Closed-form bounds for a C₁₄H₁₄ hydrocarbon with one hexagon in the Hubbard model

The molecule is C₁₄H₁₄, with the SMILES C=CC(=C)C=C1C=C(C=C)C=CC1=C. Its 14 carbons, numbered in that order, have one π orbital each, and the 14 bonds are 1–2–3–4, 5–6–7–8–9–10, 11–12–13–14, 3–5, 6–13 and 8–11. The Hamiltonian is H = −t Σ hᵢⱼ + U Σ nᵢ↑nᵢ↓, where hᵢⱼ = Σσ (c†ᵢσ cⱼσ + h.c.) hops along a bond. Here t = 1 and U = 8, so energies are in units of t.

We bracket E₀, the lowest energy of this finite lattice model with 14 π electrons, from the bond graph and its spectrum. Working figures are rounded, while bounds come from interval arithmetic.

Bounds are rounded outwards (lower ones down, upper ones up), and working figures to the nearest. Gaps and percentages come from the printed bounds.

The graph is bipartite, with the seven atoms 1, 3, 6, 8, 10, 12 and 14 on one sublattice and seven on the other, so by Lieb's theorem the ground state has spin 0. Its adjacency matrix A has no zero eigenvalues, and the eigenvalues are ±x, where y = x² solves y⁷ − 14y⁶ + 73y⁵ − 179y⁴ + 215y³ − 121y² + 27y − 1 = 0. So x = 2.30563, 1.88877, 1.59418, 1.16819, 0.81287, 0.71000 and 0.21365. Dropping the repulsion gives E₀ ≥ −2Σx ≥ −17.387.

At half filling the repulsion equals 4Σ(nᵢ − 1)². Give each atom all of its repulsion and half of each hop. Its d neighbours act as one orbital with hopping √d/2, so that star's lowest energy is 2 − √(4 + d). With four of degree 1, six of degree 2 and four of degree 3, E₀ ≥ −4×0.2361 − 6×0.4495 − 4×0.6458 = −6.2246.

Langer and Mattis's bound splits H − 28 by spin, into two copies of Tσ + 2Σsᵢ(nᵢσ − ½), where Tσ is one spin's hopping and sᵢ = 2nᵢ,−σ − 1 = ±1 is conserved. With s the diagonal matrix of those signs, each is at least −½tr√(A² + 4 − 2(As + sA)). Changing sign on one sublattice reverses only the last term, so by concavity it can be dropped:
E₀ ≥ 28 − tr√(A² + 4) ≈ 28 − 2(3.0522 + 2.7509 + 2.5576 + 2.3162 + 2.1589 + 2.1223 + 2.0114) = −5.9390, and the certified bound is E₀ ≥ −5.939.

For upper bounds, let the two spins fill the negative levels of −A with opposite staggered potentials ±Δ. At Δ = 3.8, with ω = √(x² + Δ²), each eigenvalue ±x contributes −x²/ω to the hopping energy and Δ/ω to the total staggered moment.

x | eigenvalues | ω | x²/ω | Δ/ω
2.30563 | 2 | 4.4448 | 1.1960 | 0.8549
1.88877 | 2 | 4.2435 | 0.8407 | 0.8955
1.59418 | 2 | 4.1209 | 0.6167 | 0.9221
1.16819 | 2 | 3.9755 | 0.3433 | 0.9559
0.81287 | 2 | 3.8860 | 0.1700 | 0.9779
0.71000 | 2 | 3.8658 | 0.1304 | 0.9830
0.21365 | 2 | 3.8060 | 0.0120 | 0.9984

The hopping energy is −6.6182, and the moment per atom is m = 0.94110. Each atom's double occupancy is (1 − mᵢ²)/4, and uneven moments only lower the total, so this spin-density wave's repulsion is at most 28(1 − m²) ≈ 3.2013, and E₀ ≤ −3.416. A self-consistent unrestricted determinant reaches −3.430, with |n↑ − n↓| = 0.97 (1, 4, 10, 14), 0.94 (2, 5, 7, 9, 11, 12) and 0.91 (3, 6, 8, 13) on the atoms in brackets.

A product of singlets puts the six-electron ground state on the hexagon {6, 7, 8, 11, 12, 13} (at most −2.0481) and the two-electron one on 1–2, 3–5 and 9–10 (4 − √20 = −0.4721 each), and leaves one electron on each of atoms 4 and 14. The other five bonds average to zero, so E₀ ≤ −3.464.

With the product of singlets, −5.939 ≤ E₀ ≤ −3.464, a gap of 71% of that state's binding energy from separate atoms. Redoing the closed-form constructions at other U, with Δ retuned (to 0, the free determinant, for U ≤ 1), gives:

U | E₀ ≥ | ≤ spin-density wave | ≤ product of singlets | gap to the best of these
0.5 | −15.784 | −15.636 | −12.571 | 0.95%
1 | −14.430 | −13.886 | −11.285 | 3.9%
2 | −12.242 | −10.527 | −9.117 | 16%
4 | −9.216 | −6.403 | −6.153 | 44%
16 | −3.327 | −1.739 | −1.798 | 85%